First hole band in a continuum model of MoTe₂/WSe₂ at 1°

Take a moiré period of 4.9 nm and a mass of 0.6 mₑ, rounded so that a wave p = (h, j), in reciprocal vectors 60° apart, costs 139|p|² = 139(h² + hj + j²) meV. Summing over g = (1, 0), (−1, 1), (0, −1), and with illustrative couplings, one valley's holes see −22 Σ cos(g·r + 45°). K is (1/3, 1/3). With bands E₁(k) ≤ E₂(k) ≤ …, bound the first one's width W and the gap Δ = min E₂ − max E₁.

Bounds not marked as approximate are rounded outwards (lower ones down, upper ones up), scaled squared distances up and margins down. Percentages and bounds on W and Δ come from the printed numbers.

The potential is at least −46.7, so H ≥ 139|p|² − 46.7. Using that on the waves beyond a cutoff, in the Schur complement, gives a lower matrix to set against Ritz's. At Γ and ±K, combine each wave with its turns by 120°, which takes (1, 0) to (−1, 1), and by 240°, weighted by 1, ωᵐ and ω²ᵐ, with ω = exp(2πi/3). H conserves this rotation index m, and the waves with |p|² ≤ 1/3 give these small matrices:

k | m | diagonal entry | lowest level ≤ | with more waves
Γ | 0 | 0 | 0 | [−4.7, −4.6]
Γ | 1 | – | – | [127.1, 127.2]
Γ | 2 | – | – | [127.1, 127.2]
K | 0 | 139/3 − 22 cos 45° ≈ 30.78 | 30.8 | [28.4, 28.5]
K | 1 | 139/3 − 22 cos 165° ≈ 67.58 | 67.6 | [63.2, 63.3]
K | 2 | 139/3 − 22 cos 285° ≈ 40.64 | 40.7 | [39.6, 39.7]

Time reversal gives −K the levels of K, with m = 1 and 2 exchanged. In the whole zone |k| ≤ 1/√3, and one lower matrix serves for all levels below 119 if the omitted waves lie higher:

waves | omitted waves at least | upper − lower for E₁ and E₂ at the corners
13 | 139(√4 − 1/√3)² − 46.7 ≈ 235 | up to about 1.1
19 | 139(√7 − 1/√3)² − 46.7 ≈ 548 | up to about 0.0043

The symmetry k → −k, the rotations and a mirror with complex conjugation leave 1/12 of the zone, a triangle with corners Γ = (0, 0), M = (1/2, 0) and K = (1/3, 1/3). Cut it into cells, and let μ ≤ E₁ be the lower matrix's least eigenvalue. For any point c, μ − 139|k − c|² is concave in k, so its least value at the corners bounds the whole cell. With rounded entries, four triangles give E₁ ≥ −4.8:

corners | μ there | c | 139 × squared distance to c | least difference
Γ, (1/4, 0), (1/12, 1/12) | −4.7, 3.4, −2.0 | (0.01, 0) | 0.1, 8.1, 2.6 | −4.8
(1/12, 1/12), (1/4, 0), (1/6, 1/6) | −2.0, 3.4, 6.1 | (1/12, 1/12) | 0, 2.9, 2.9 | −2.0
(1/6, 1/6), M, K | 6.1, 21.0, 28.4 | (1/6, 1/6) | 0, 11.6, 11.6 | 6.1
(1/4, 0), M, (1/6, 1/6) | 3.4, 21.0, 6.1 | (0.25, 0.01) | 0.1, 8.4, 2.6 | 3.3

From above, freeze each cell's lowest state at its centre. Its energy is convex in k, so the corners prove E₁ ≤ 34.2:

corners | frozen state's energy there
Γ, M, (1/6, 1/6) | −3.7, 28.1, 6.3
(1/6, 1/6), (1/3, 1/12), (1/4, 1/4) | 6.4, 13.9, 19.0
(1/4, 1/4), (1/3, 1/12), K | 19.0, 14.7, 34.2
(1/3, 1/12), M, K | 16.3, 22.9, 33.1

E₂ is bounded from below like E₁, after adding to the lower matrix a large multiple of the projector on the centre's lowest state, which has rank one. Conversely, E₁ ≤ −4.654 at Γ, E₁ ≥ 28.416 at K and E₂ ≤ 38.751 at M, so Δ ≤ 10.335 and W ≥ 33.070. The slack is the distance to that, as a share of it. Now bisect the worst cell repeatedly, each half keeping its parent's bound if that is better. Here the corner values and distances aren't rounded.

triangles, at most | min E₁ ≥ | max E₁ ≤ | min E₂ ≥ | W ≤ | slack | time
4 | −4.7 | 34.2 | 33.2 | 38.9 | 18% | 75 ms
16 | −4.67 | 28.73 | 37.71 | 33.40 | 1.0% | 0.3 s
64 | −4.665 | 28.420 | 38.747 | 33.085 | 0.045% | 1.1 s

So 33.070 ≤ W ≤ 33.085 and 10.327 ≤ Δ ≤ 10.335 meV. The band is isolated, with Δ/W ≥ 0.31, and has m = 0, 0 and 0 at Γ, K and −K.

As the amplitude varies from its 22 meV, these are the lowest state's m and the least margin by which it lies below the next:

amplitude | Γ | K | −K
2 | 0, by 137 | 0, by 0.90 | 0, by 0.90
6 | 0, by 133 | 0, by 2.7 | 0, by 2.7
20 | 0, by 123 | 0, by 10 | 0, by 10
60 | 0, by 111 | 0, by 35 | 0, by 35